OH⁸⁺ at a bond length of 0.25: bounding the mean distance from the nucleus of charge 8 from both sides by a moment bootstrap

An electron moves around two fixed nuclei on the z axis: A, of charge 8, at z = −0.125, and B, of charge 1, at z = 0.125. Its distances are a from A and b from B. E is the ground-state energy. In atomic units, without the constant Coulomb energy between A and B,
  H = −∇²/2 + V, with V = −8/a − 1/b.
Take it as known from a trial state that E ≤ −35.8536. The trial state's other means are not bounds, however. The task is to bound the mean distance from the nucleus of charge 8 in the exact state, without a basis set.

The configurations are |a − b| ≤ 0.25 ≤ a + b. Let c = (a² + b² − 0.0625)/(2ab), the cosine of the angle between the directions to A and B. The lowest state is unique and has no nodes, so it is a function of a and b. With Δ = ∇²,
  |∇a|² = 1, |∇b|² = 1, ∇a·∇b = c, Δa = 2/a, Δb = 2/b.
The quantity to bound is the mean of O = a. In the trial state, which comes from a large variational calculation, this mean is about 0.1847 (computed).

Let ψ be the lowest state, ⟨X⟩ the mean of X with weight |ψ|², and g = ∇ ln ψ. For any function f, ⟨f(H − E)⟩ = 0, which after integrating by parts reads
  ⟨f|g|²/2 + f(V − E) − Δf/4⟩ = 0.
For any vector field Y, integrating by parts gives
  ⟨Y·g + div Y/2⟩ = 0,
where div(h∇v) = ∇h·∇v + hΔv. Here Y and ∇f must stay bounded near the charges, have no jumps, and grow at most like a power, so that no boundary term is left. The bootstrap keeps a few of these identities, forgets that they come from a wave function, and allows any probability distribution of the configuration and of g that satisfies them. The bound is the most extreme mean of any allowed distribution. An identity that this distribution already satisfies can't improve it alone. One that it violates may not either, if other distributions tie with it. To prove a bound, add the identities with multipliers, so that f and Y become sums. Completing the square in g gives
  ⟨f(V − E) − Δf/4 + div Y/2 − |Y|²/(2f)⟩ ≤ 0, provided that f ≥ 0.
As f ≥ 0, this stays true with E raised to −35.8536. Call the function in these brackets U. Then if O + U ≥ C everywhere, ⟨O⟩ ≥ C, and if O − U ≤ C everywhere, ⟨O⟩ ≤ C. “Proved” means that this was verified rigorously for all configurations by Bernstein subdivision. Proved bounds are rounded outwards. Limits are for ε → 0⁺, and a vanishing probability can still add to a mean that is large there. The distributions are rounded, so they meet even the kept identities only to within about 3% of their terms.

Each round scans a list of 26 simple identities for single additions, taking each f with its matching Y. It also looks for groups, by adding all the identities up to some degree and, if they gain, dropping the least useful in turn. It sets aside additions that gain too little, are numerically doubtful, or would bring more than 6 new identities or 14 in all. Of the rest it keeps the one with the largest estimate of ln(old gap/new gap)/(n + 1), even if another has a better bound. Here n is the number of identities added, and the gap is to the trial state's mean of O. Any other additions shown are picked afterwards, and only if their bounds are worse and don't nearly tie. The tests on the distributions also come afterwards, and play no part in the choice.

First the lower bound. Start with (1), (2) and (3):
  (1) f = 1: ⟨|g|²⟩/2 − 8⟨1/a⟩ − ⟨1/b⟩ − E = 0.
  (2) Y = ∇a: ⟨∇a·g⟩ + ⟨1/a⟩ = 0.
  (3) Y = ∇b: ⟨∇b·g⟩ + ⟨1/b⟩ = 0.
With f = 0.0018 and Y = 0.02∇a + 0.002∇b, ⟨O⟩ ≥ 0.08 is proved.
The allowed distribution with the smallest ⟨O⟩ is about this one (computed), which no wave function has:
  probability 1 at a = 0.083, b = 0.333 (on the axis, on the side of A), with g = −11.1∇a − 1.1∇b
  probability 9ε at a = 0.25 + ε, b = ε (at B), with g = −11.1∇a − 1.1∇b

Round 1. Some of the candidate identities, tested on this distribution with E = −35.8536:
  (4) f = b²: ⟨b²|g|²⟩/2 − 3/2 − 8⟨b²/a⟩ − ⟨b⟩ − E⟨b²⟩ = 0.
    Here the left side is 8.3 − 1.5 − 10.7 − 0.3 + 4.0 ≈ −0.2.
  (5) Y = b²∇a: ⟨b²∇a·g⟩ + ⟨b²/a⟩ + ⟨bc⟩ = 0.
    Here the left side is −1.35 + 1.34 + 0.33 ≈ 0.32.
  (6) Y = b²∇b: ⟨b²∇b·g⟩ + 2⟨b⟩ = 0.
    Here the left side is −1.35 + 0.67 ≈ −0.68.
  (7) f = ab: ⟨ab|g|²⟩/2 − ⟨a/b⟩/2 − ⟨b/a⟩/2 − ⟨a⟩ − 8⟨b⟩ − ⟨c⟩/2 − E⟨ab⟩ = 0.
    Here the left side is 2.06 − 1.25 − 2.01 − 0.08 − 2.66 − 0.50 + 0.99 ≈ −3.45.
  (8) Y = ab∇a: ⟨ab∇a·g⟩ + 3⟨b⟩/2 + ⟨ac⟩/2 = 0.
    Here the left side is −0.337 + 0.500 + 0.042 ≈ 0.205.
  (9) Y = ab∇b: ⟨ab∇b·g⟩ + 3⟨a⟩/2 + ⟨bc⟩/2 = 0.
    Here the left side is −0.337 + 0.125 + 0.167 ≈ −0.045.
  (10) f = b: ⟨b|g|²⟩/2 − ⟨1/b⟩/2 − 1 − 8⟨b/a⟩ − E⟨b⟩ = 0.
    Here the left side is 24.8 − 6.0 − 1.0 − 32.1 + 11.9 ≈ −2.4.
  (11) f = a: ⟨a|g|²⟩/2 − ⟨1/a⟩/2 − 8 − ⟨a/b⟩ − E⟨a⟩ = 0.
    Here the left side is 6.18 − 6.02 − 8.00 − 2.50 + 2.98 ≈ −7.36.
  (12) Y = b∇a: ⟨b∇a·g⟩ + ⟨b/a⟩ + ⟨c⟩/2 = 0.
    Here the left side is −4.06 + 4.01 + 0.50 ≈ 0.45.
  (13) Y = b∇b: ⟨b∇b·g⟩ + 3/2 = 0.
    Here the left side is −4.06 + 1.50 ≈ −2.56.
Adding identities to those kept so far would give (computed):
  (4), (5) and (6): ⟨O⟩ ≥ 0.104
  (7), (8) and (9): ⟨O⟩ ≥ 0.121
  (10), (12) and (13): ⟨O⟩ ≥ 0.127
  (10), (11) and (12): ⟨O⟩ ≥ 0.145
Keep (10), (11) and (12). Leaving one of them out would give, for example (computed):
  (10) and (11) alone: ⟨O⟩ ≥ 0.092
  (10) and (12) alone: ⟨O⟩ ≥ 0.107
With f = 0.00716 − 0.009a + 0.0332b and Y = (0.046 + 0.3b)∇a + 0.0217∇b, ⟨O⟩ ≥ 0.143 is proved.
The allowed distribution with the smallest ⟨O⟩ is about this one (computed), which no wave function has:
  probability 0.712 at a = 0.117, b = 0.367 (on the axis, on the side of A), with g = −8.53∇a − 1.2∇b
  probability 0.19 at a = 0.062, b = 0.188 (between A and B, on the side of A), with g = −7.97∇a − 1.7∇b
  probability 0.098 at a = 0.274, b = 0.024 (on the axis, on the side of B), with g = −9.69∇a − 3.95∇b
  probability 0.023ε at a = 1/ε + 0.25, b = 1/ε (far away, on the axis, on the side of B), with g = −12.4∇a

Round 2. Some of the candidate identities, tested on this distribution with E = −35.8536:
  (14) f = a²: ⟨a²|g|²⟩/2 − 3/2 − ⟨a²/b⟩ − 8⟨a⟩ − E⟨a²⟩ = 0.
    Here the left side tends to +∞.
  (15) Y = a²∇a: ⟨a²∇a·g⟩ + 2⟨a⟩ = 0.
    Here the left side tends to −∞.
  (16) Y = a²∇b: ⟨a²∇b·g⟩ + ⟨a²/b⟩ + ⟨ac⟩ = 0.
    Here the left side tends to −∞.
  (17) Y = a∇b: ⟨a∇b·g⟩ + ⟨a/b⟩ + ⟨c⟩/2 = 0.
    Here the left side is −1.39 + 1.41 + 0.31 ≈ 0.33.
  (18) Y = a∇a: ⟨a∇a·g⟩ + 3/2 = 0.
    Here the left side is −1.54 + 1.50 ≈ −0.04.
Adding identities to those kept so far would give (computed):
  (14), (15) and (16): ⟨O⟩ ≥ 0.166
  (17): ⟨O⟩ ≥ 0.149
  (18): ⟨O⟩ ≥ 0.150
Keep (14), (15) and (16). Leaving one of them out would give, for example (computed):
  (14) and (16) alone: ⟨O⟩ ≥ 0.164
  (14) and (15) alone: ⟨O⟩ ≥ 0.150
With f = 0.01431 − 0.0164a + 0.0099b + 0.004a² and Y = (0.1086 + 0.07b − 0.16a²)∇a + (0.0074 + 0.13a²)∇b, ⟨O⟩ ≥ 0.1651 is proved.
The allowed distribution with the smallest ⟨O⟩ is about this one (computed), which no wave function has:
  probability 0.569 at a = 0.18, b = 0.43 (on the axis, on the side of A), with g = −8.48∇a − 0.74∇b
  probability 0.27 at a = 0.15, b = 0.1 (between A and B, on the side of B), with g = −8.66∇a − 0.8∇b
  probability 0.12 at a = 0.032, b = 0.282 (on the axis, on the side of A), with g = −7.73∇a − 0.45∇b
  probability 0.041 at a = 0.48, b = 0.23 (on the axis, on the side of B), with g = −9.11∇a − 3.88∇b
  probability 0.14ε at a = 0.25 + ε, b = ε (at B), with g = −9.43∇a − 1.5∇b

Round 3. Some of the candidate identities, tested on this distribution with E = −35.8536:
  (13) as above.
    Here the left side is −2.44 + 1.50 ≈ −0.94.
  (18) as above.
    Here the left side is −1.55 + 1.50 ≈ −0.05.
  (17) as above.
    Here the left side is −0.913 + 0.777 + 0.230 ≈ 0.094.
Adding identities to those kept so far would give (computed):
  (13): ⟨O⟩ ≥ 0.1701
  (18): ⟨O⟩ ≥ 0.1679
  (13), (17) and (18): ⟨O⟩ ≥ 0.1755
Keep (13), (17) and (18). Leaving one of them out would give, for example (computed):
  (13) and (18) alone: ⟨O⟩ ≥ 0.1731
  (13) and (17) alone: ⟨O⟩ ≥ 0.1725
With f = 0.033375 − 0.0498a + 0.0077b + 0.015a² and Y = (0.245 − 0.25a + 0.05b − 0.1a²)∇a + (0.0095 + 0.04a − 0.012b + 0.1a²)∇b, ⟨O⟩ ≥ 0.1752 is proved.
The allowed distribution with the smallest ⟨O⟩ is about this one (computed), which no wave function has:
  probability 0.59 at a = 0.118, b = 0.24 (on the side of A), with g = −7.65∇a − 0.43∇b
  probability 0.35 at a = 0.225, b = 0.421 (on the side of A), with g = −7.82∇a − 0.71∇b
  probability 0.057 at a = 0.47, b = 0.22 (on the axis, on the side of B), with g = −7.77∇a − 3.19∇b
  probability 0.003 at a = 0.125, b = 0.125 (between A and B, in the midplane), with g = −7.71∇a − 0.51∇b
  probability 1.5ε at a = ε, b = 0.25 + ε (at A), with g = −7.29∇a − 0.18∇b
  probability 0.72ε at a = 0.25 + ε, b = ε (at B), with g = −8.06∇a − 1.2∇b

Round 4. Some of the candidate identities, tested on this distribution with E = −35.8536:
  (9) as above.
    Here the left side is −0.342 + 0.263 + 0.082 ≈ 0.003.
  (7) as above.
    Here the left side is 2.04 − 0.39 − 1.13 − 0.18 − 2.41 − 0.23 + 2.00 ≈ −0.30.
  (8) as above.
    Here the left side is −0.474 + 0.453 + 0.053 ≈ 0.032.
  (19) f = a³: ⟨a³|g|²⟩/2 − 3⟨a⟩ − ⟨a³/b⟩ − 8⟨a²⟩ − E⟨a³⟩ = 0.
    Here the left side is 0.527 − 0.527 − 0.052 − 0.309 + 0.390 ≈ 0.029.
  (20) Y = a³∇a: ⟨a³∇a·g⟩ + 5⟨a²⟩/2 = 0.
    Here the left side is −0.106 + 0.096 ≈ −0.010.
  (4) as above.
    Here the left side is 3.40 − 1.50 − 5.31 − 0.30 + 3.54 ≈ −0.17.
  (5) as above.
    Here the left side is −0.816 + 0.664 + 0.163 ≈ 0.011.
  (6) as above.
    Here the left side is −0.553 + 0.604 ≈ 0.051.
Adding identities to those kept so far would give (computed):
  (9): no gain (meaning under about 1% of what is left to gain)
  (7), (8) and (9): ⟨O⟩ ≥ 0.1782
  (19) and (20): ⟨O⟩ ≥ 0.1789
  (4), (5) and (6): ⟨O⟩ ≥ 0.1768
  (8): ⟨O⟩ ≥ 0.1767
Keep (19) and (20). Leaving one of them out would give, for example (computed):
  (19) alone: ⟨O⟩ ≥ 0.1767
With f = 0.0306937 + 0.0085a + 0.01853b − 0.206a² + 0.17a³ and Y = (0.2539 − 0.02a + 0.133b − 1.5a² + 1.2a³)∇a + (0.01374 + 0.06a − 0.01b + 0.05a²)∇b, ⟨O⟩ ≥ 0.1786 is proved.

Now the upper bound. Start with (1), (2) and (3).
No bound is found with these alone, so the search first adds (14), (15) and (16).
With f = 0.00049 + 0.126a² and Y = (0.004 + 0.94a²)∇a + (0.0005 + 0.126a²)∇b, ⟨O⟩ ≤ 0.1917 is proved.
The allowed distribution with the largest ⟨O⟩ is about this one (computed), which no wave function has:
  probability 0.556 at a = 0.244, b = 0.494 (on the axis, on the side of A), with g = −7.5∇a − ∇b
  probability 0.32 at a = 0.067, b = 0.193 (on the side of A), with g = −7.79∇a − ∇b
  probability 0.088 at a = 0.322, b = 0.072 (on the axis, on the side of B), with g = −7.49∇a − ∇b
  probability 0.02 at a = 0.03, b = 0.28 (on the axis, on the side of A), with g = −8.03∇a − ∇b
  probability 0.011 at a = 0.3, b = 0.55 (on the axis, on the side of A), with g = −7.49∇a − ∇b
  probability 0.005 at a = 0.3, b = 0.05 (on the axis, on the side of B), with g = −7.49∇a − ∇b

Round 1. Some of the candidate identities, tested on this distribution with E = −35.8536:
  (10) as above.
    Here the left side is 12.1 − 2.1 − 1.0 − 18.2 + 12.7 ≈ 3.5.
  (12) as above.
    Here the left side is −2.92 + 2.27 + 0.21 ≈ −0.44.
  (13) as above.
    Here the left side is −2.17 + 1.50 ≈ −0.67.
  (18) as above.
    Here the left side is −1.59 + 1.50 ≈ −0.09.
  (17) as above.
    Here the left side is −1.33 + 0.82 + 0.21 ≈ −0.30.
  (6) as above.
    Here the left side is −1.14 + 0.71 ≈ −0.43.
Adding identities to those kept so far would give (computed):
  (10), (12) and (13): ⟨O⟩ ≤ 0.1898
  (18): ⟨O⟩ ≤ 0.1908
  (17): ⟨O⟩ ≤ 0.1904
  (13): ⟨O⟩ ≤ 0.1901
  (6): ⟨O⟩ ≤ 0.1895
Keep (6). With f = 0.00262 + 0.1156a² and Y = (0.021 + 0.82a²)∇a + (0.0009 + 0.145a² − 0.008b²)∇b, ⟨O⟩ ≤ 0.1898 is proved.
The allowed distribution with the largest ⟨O⟩ is about this one (computed), which no wave function has:
  probability 0.53 at a = 0.111, b = 0.224 (on the side of A), with g = −7.69∇a − 0.57∇b
  probability 0.36 at a = 0.229, b = 0.448 (on the side of A), with g = −7.37∇a − 0.79∇b
  probability 0.11 at a = 0.436, b = 0.186 (on the axis, on the side of B), with g = −7.19∇a − 1.1∇b
  probability 1.3ε at a = ε, b = 0.25 + ε (at A), with g = −8.02∇a − 0.15∇b
  probability 0.22ε at a = 0.25 + ε, b = ε (at B), with g = −7.34∇a − ∇b

Round 2. Some of the candidate identities, tested on this distribution with E = −35.8536:
  (19) as above.
    Here the left side is 0.477 − 0.568 − 0.065 − 0.371 + 0.508 ≈ −0.019.
  (21) Y = a³∇b: ⟨a³∇b·g⟩ + ⟨a³/b⟩ + 3⟨a²c⟩/2 = 0.
    Here the left side is −0.109 + 0.065 + 0.058 ≈ 0.014.
  (20) as above.
    Here the left side is −0.116 + 0.116 ≈ 0.000.
  (10) as above.
    Here the left side is 9.5 − 2.0 − 1.0 − 17.2 + 10.8 ≈ 0.1.
  (12) as above.
    Here the left side is −2.39 + 2.15 + 0.22 ≈ −0.02.
  (13) as above.
    Here the left side is −1.47 + 1.50 ≈ 0.03.
Adding identities to those kept so far would give (computed):
  (19), (20) and (21): ⟨O⟩ ≤ 0.1872
  (10), (12) and (13): no gain
  (12): no gain
Keep (19), (20) and (21). Leaving one of them out would give, for example (computed):
  (19) and (21) alone: ⟨O⟩ ≤ 0.1881
  (19) and (20) alone: no gain
With f = 0.000071 + 0.1243a² + 0.003a³ and Y = (0.0006 + 1.03a² − 0.26a³)∇a + (0.0007 + 0.055a² − 0.01b² + 0.24a³)∇b, ⟨O⟩ ≤ 0.1874 is proved.
The allowed distribution with the largest ⟨O⟩ is about this one (computed), which no wave function has:
  probability 0.797 at a = 0.151, b = 0.258 (on the side of A), with g = −7.95∇a − 0.73∇b
  probability 0.12 at a = 0.41, b = 0.64 (on the side of A), with g = −7.36∇a − 1.1∇b
  probability 0.045 at a = 0.377, b = 0.127 (on the axis, on the side of B), with g = −7.43∇a − 1.2∇b
  probability 0.038 at a = 0.015, b = 0.248 (on the side of A), with g = −8.39∇a − 0.99∇b
  probability 0.42ε at a = 0.25 + ε, b = ε (at B), with g = −7.72∇a − ∇b

Round 3. Some of the candidate identities, tested on this distribution with E = −35.8536:
  (8) as above.
    Here the left side is −0.540 + 0.446 + 0.053 ≈ −0.041.
  (13) as above.
    Here the left side is −1.40 + 1.50 ≈ 0.10.
  (5) as above.
    Here the left side is −0.876 + 0.629 + 0.151 ≈ −0.096.
  (12) as above.
    Here the left side is −2.46 + 2.19 + 0.22 ≈ −0.05.
  (17) as above.
    Here the left side is −0.974 + 0.784 + 0.217 ≈ 0.027.
Adding identities to those kept so far would give (computed):
  (8): ⟨O⟩ ≤ 0.18635
  (13): ⟨O⟩ ≤ 0.18722
  (5): ⟨O⟩ ≤ 0.18679
  (12): no gain
  (17): no gain
Keep (8). With f = 0.000157 + 0.11904a² + 0.002a³ and Y = (0.0014 + 1.026a² − 0.036ab − 0.37a³)∇a + (0.00015 + 0.03a² − 0.004b² + 0.36a³)∇b, ⟨O⟩ ≤ 0.18642 is proved.
One more round was tried, but did not end in a better proved bound.

Together, 0.1786 ≤ ⟨O⟩ ≤ 0.18642.